Is there a bond in the 7iσg state of Li₂⁵⁺?

An electron in ℝ³ has H = −½Δ − 3/r_A − 3/r_B in atomic units, with A and B fixed R apart. In ξ = (r_A+r_B)/R and η = (r_B−r_A)/R, the level that becomes 7i in the united atom, 7iσg, has axial angular momentum m = 0, no node in ξ and 6 nodes in η. With its energy E(R), does W = E + 9/R have a well, or dip under its limit at infinite R?

Bounds are rounded outwards (lower ones down, upper ones up), with distances after "good to" rounded up. The percentage and the limit on t come from the printed numbers, and are rounded down.

At large R, 7iσg becomes the symmetric pair of n = 4 parabolic states with n₁ = 0, n₂ = 3, at −9/32. There W ≈ −9/32 + 6/R − 18/R² − 104/R³ (uncertified), which repels at long range through the charges 3 and 2 of the fragments.

With E = −2p²/R², 2r_Ar_B(H−E) is the sum of X = −∂(ξ²−1)∂ + p²(ξ²−1) − 6Rξ on ξ > 1 and Y = −∂(1−η²)∂ + p²(1−η²) on |η| < 1. X's lowest eigenvalue α and Y's seventh β grow with p and cancel at the level, so 7iσg lies above a trial energy exactly when α + β > 0 there. On Laguerre and Legendre series, X and Y are diagonal plus a sum of squares. Dropping the squares beyond a cut gives exact floors under α and β, and zeroing the coefficients beyond it gives ceilings. At R = 21, cuts at N Laguerre and L Legendre terms of the right parity give:
N | L | W ≥ | W ≤ | above −9/32?
2 | 5 | −0.110 | −0.058 | yes
2 | 6 | −0.091 | −0.071 | yes
2 | 7 | −0.078 | −0.073 | yes
3 | 8 | −0.074 | −0.073 | yes

By the virial theorem the product RE falls as R grows, with slope −⟨−½Δ⟩. So a floor under E at R keeps W ≥ −9/32 inwards as far as (RE + 9)/(−9/32). From R = 120:
E(120) ≥ −0.308, so RW ≥ 120×(−0.308) + 9 = −27.96, good to 100.
E(100) ≥ −0.314, so RW ≥ 100×(−0.314) + 9 = −22.4, good to 80.
E(80) ≥ −0.322, so RW ≥ 80×(−0.322) + 9 = −16.76, good to 60.
E(60) ≥ −0.337, so RW ≥ 60×(−0.337) + 9 = −11.22, good to 40.
E(40) ≥ −0.37, so RW ≥ 40×(−0.37) + 9 = −5.8, good to 21.
E(21) ≥ −0.503, so RW ≥ 21×(−0.503) + 9 = −1.563, good to 6.
E(6) ≥ −0.408, so RW ≥ 6×(−0.408) + 9 = 6.552, which isn't negative.
These 7 steps (20 ms) prove W ≥ −9/32 for all R ≤ 120. They exclude neither a well above −9/32 nor one beyond 120. The 6/R alone would allow steps of 6/(9/32) ≈ 21.3; the first is 20, and the shortest but the last 15.

At R = 21, E ≤ −0.5024 lies at least 0.221 under −9/32, which is at least 51.5% of the repulsion 9/21. Multiplying both charges by t and dividing R by t multiplies E by t² and the repulsion by t³, so 7iσg would dip under its limit for t < 0.515.